A bulk donor with uniaxial chiral spin–orbit coupling

In effective atomic units, H = ½p² + 0.2(σ_xp_x + σ_yp_y) + ½σ_zp_z − 1/r, with Pauli matrices σ. Enclose E, the lowest level with J_z = L_z + σ_z/2 = 1/2, in the 3D continuum.

Bounds are rounded outwards (lower ones down, upper ones up). Gaps and percentages come from the printed numbers.

Without the attraction, H₀ has the lowest band ½p² − √((0.2p_x)² + (0.2p_y)² + (½p_z)²). Its minimum is at |p| = 0.5, where the energy is E₀ = −0.5²/2 = −0.125.

Absorbing the coupling into a matrix gauge field costs at most (0.04 + 0.04 + 0.25)/2, so the diamagnetic inequality gives E ≥ −0.5 − 0.165 = −0.665. Giving 0.33p² to the attraction puts its lowest level in this sector, n = 1, at −0.5/0.66. Then the band of H₀ − 0.33p² starts at −0.5²/0.68 = −25/68. Together, E ≥ −1.1253. From above, the trial function e^(−λr) with nℓ, m, spin = 1s, 0, ↑ has ⟨H⟩ = 0.5λ² − λ, and λ = 1 gives E ≤ −0.5.

To prove E ≥ ε, show that H − ε has no negative eigenvalue. For a share t of the kinetic energy, write H − ε = [t(p² + λ²)/2 − 1/r] + W. The bracket is diagonal in the Sturmians, which are Coulomb functions with the common exponent λ and ⟨1/r⟩ = 1, here times i^ℓ. Its entries are tλn − 1, with n = radial nodes + ℓ + 1, so only the first few are negative. If W ≥ 0, then W ≥ WP(PWP)⁻¹PW for any projector P (Aronszajn), and with P on a few Sturmians that leaves a finite matrix. For one function φ, with w = ⟨s, Wφ⟩ on each Sturmian s, the determinant changes sign, so that one negative eigenvalue is lifted, if ⟨φ, Wφ⟩ + Σw²/(tλn − 1) < 0. Sturmians left out of a table have w = 0.

Take t = 0.59, λ = 1.2 and ε = −0.751. Then the band of H₀ − 0.295p² starts at −0.5²/0.82 = −25/82. That is at least ε + tλ²/2 = −0.3262, so W ≥ 0. For the single Sturmian φ with nℓ, m, spin = 1s, 0, ↑,
  Wφ = [0.492/r + 0.031 + 0.2(σ_xp_x + σ_yp_y) + ½σ_zp_z]φ.
The table has each operator's element between s and φ at λ = 1. By scaling, w is their sum with the weights 0.031/1.2 ≈ 0.025833, 0.2 and 0.5, plus 0.492 for s = φ.
s (nℓ, m, spin) | overlap | σ_xp_x + σ_yp_y | σ_zp_z | w | tλn − 1 | w²/(tλn − 1)
1s, 0, ↑ | 1 | 0 | 0 | 0.51783 | −0.292 | −0.91831
2s, 0, ↑ | −√2/2 | 0 | 0 | −0.018267 | 0.416 | 8.02e-4
2p, 1, ↓ | 0 | −1 | 0 | −0.20000 | 0.416 | 0.096154
2p, 0, ↑ | 0 | 0 | √2/2 | 0.35355 | 0.416 | 0.30048
The last column and ⟨φ, Wφ⟩ = 0.51783 add up to −0.0030 < 0. That lifts the bracket's only negative entry, so E ≥ −0.751.

A mixture φ = Σ c·s does better, at t = 0.49, λ = 1.3 and ε = −0.663. Then the band of H₀ − 0.245p² starts at −0.5²/1.02 = −25/102. That covers ε + tλ²/2 = −0.24895. With ⟨X⟩ for ⟨s, Xφ⟩ at λ = 1.3,
  w = ⟨s, Wφ⟩ = 0.663·n·c − 0.182⟨1⟩ + 0.2⟨σ_xp_x + σ_yp_y⟩ + 0.5⟨σ_zp_z⟩.
s (nℓ, m, spin) | c | ⟨1⟩ | ⟨σ_xp_x + σ_yp_y⟩ | ⟨σ_zp_z⟩ | w | tλn − 1 | w²/(tλn − 1)
1s, 0, ↑ | 20 | 15.93 | −3.000 | −3.536 | 7.993 | −0.363 | −176.0
2s, 0, ↑ | −1 | −12.417 | 0 | 0 | 0.9339 | 0.274 | 3.183
2p, 1, ↓ | 3 | 4.615 | −20.00 | 0 | −0.8619 | 0.274 | 2.711
2p, 0, ↑ | −5 | −7.6923 | 0 | 14.142 | 1.841 | 0.274 | 12.37
3s, 0, ↑ | 0 | 0.9421 | 1.732 | 2.041 | 1.195 | 0.911 | 1.568
3p, 1, ↓ | 0 | −2.308 | 1.414 | 0 | 0.7029 | 0.911 | 0.54
3p, 0, ↑ | 0 | 3.846 | 0 | −1.000 | −1.200 | 0.911 | 1.581
3d, 1, ↓ | 0 | 0 | 7.0711 | −3.0000 | −0.08578 | 0.911 | 0.0081
3d, 0, ↑ | 0 | 0 | 2.449 | −5.774 | −2.397 | 0.911 | 6.307
Here Σ cw = 147.1 and the last column sums to −147.7. Their total is negative, so E ≥ −0.663.

Now P takes all Sturmians with n ≤ N. The upper bound is Rayleigh–Ritz's in the same shells, with its own λ, and both are checked in interval arithmetic.
N | functions | λ | t | lower | upper | gap/binding | seconds, given λ
1 | 1 | 1.2 | 0.59 | −0.750 | −0.50 | 0.48 | 0.007
2 | 4 | 1.1 | 0.58 | −0.6594 | −0.639 | 0.039 | 0.008
3 | 9 | 1.1 | 0.58 | −0.65175 | −0.6497 | 0.0039 | 0.008
5 | 25 | 1.1 | 0.58 | −0.6511447 | −0.6511340 | 2.0e-5 | 0.009
7 | 49 | 1.1 | 0.58 | −0.651141950 | −0.651141903 | 8.9e-8 | 0.01
The binding energy obeys 0.526141903 ≤ E₀ − E ≤ 0.526141950, and relative gaps use its lower end. The earlier lower bounds fall short of the best upper one by 2.6% (diamagnetic inequality), 90% (shared kinetic energy), 19% (one-function projection) and 2.3% (mixture).

Perturbation theory from −1/2 adds −0.165 (ℓ = 1) at second order. Its total, −0.6650, is below the best lower bound by 2.6% of the binding energy.

Keeping only the lowest angular momenta, at N = 5 and the same λ, with t searched afresh:
max ℓ | its weight in ψ at N = 7 (uncertified) | lower | upper
0 | 0.7937 | −0.747 | −0.50
1 | 0.1924 | −0.6575 | −0.6417
2 | 0.0127 | −0.65159 | −0.65016
3 | 0.0012 | −0.651166 | −0.651086

The best Ritz function's moments (uncertified), with the first trial's in brackets, are ⟨1/r⟩ ≈ 1.02 (1.00), ⟨r⟩ ≈ 1.46 (1.50), ⟨σ_xp_x + σ_yp_y⟩ ≈ −0.262 (0), ⟨σ_zp_z⟩ ≈ −0.463 (0) and ⟨σ_z⟩ ≈ 0.929 (1.00).

Varying a factor on the coupling:
factor | E₀ | binding at least | at most
0.3 | −0.01125 | 0.50343 | 0.50344
0.7 | −0.06125 | 0.51554 | 0.51555
1 | −0.125 | 0.52614 | 0.52615
1.4 | −0.245 | 0.53835 | 0.53836

The sector's lowest level of H + g(σ_xp_x + σ_yp_y) is concave in g, and its slope is the mean ⟨σ_xp_x + σ_yp_y⟩. So the chords between lower bounds at ±g and E ≤ −0.651141903 enclose that mean.
g | lower at g | lower at −g | mean ≥ | ≤
0.06 | −0.669278938 | −0.637783140 | −0.303 | −0.222
0.006 | −0.652740159 | −0.649591538 | −0.2664 | −0.2583
0.0006 | −0.651299620 | −0.650984759 | −0.26287 | −0.26190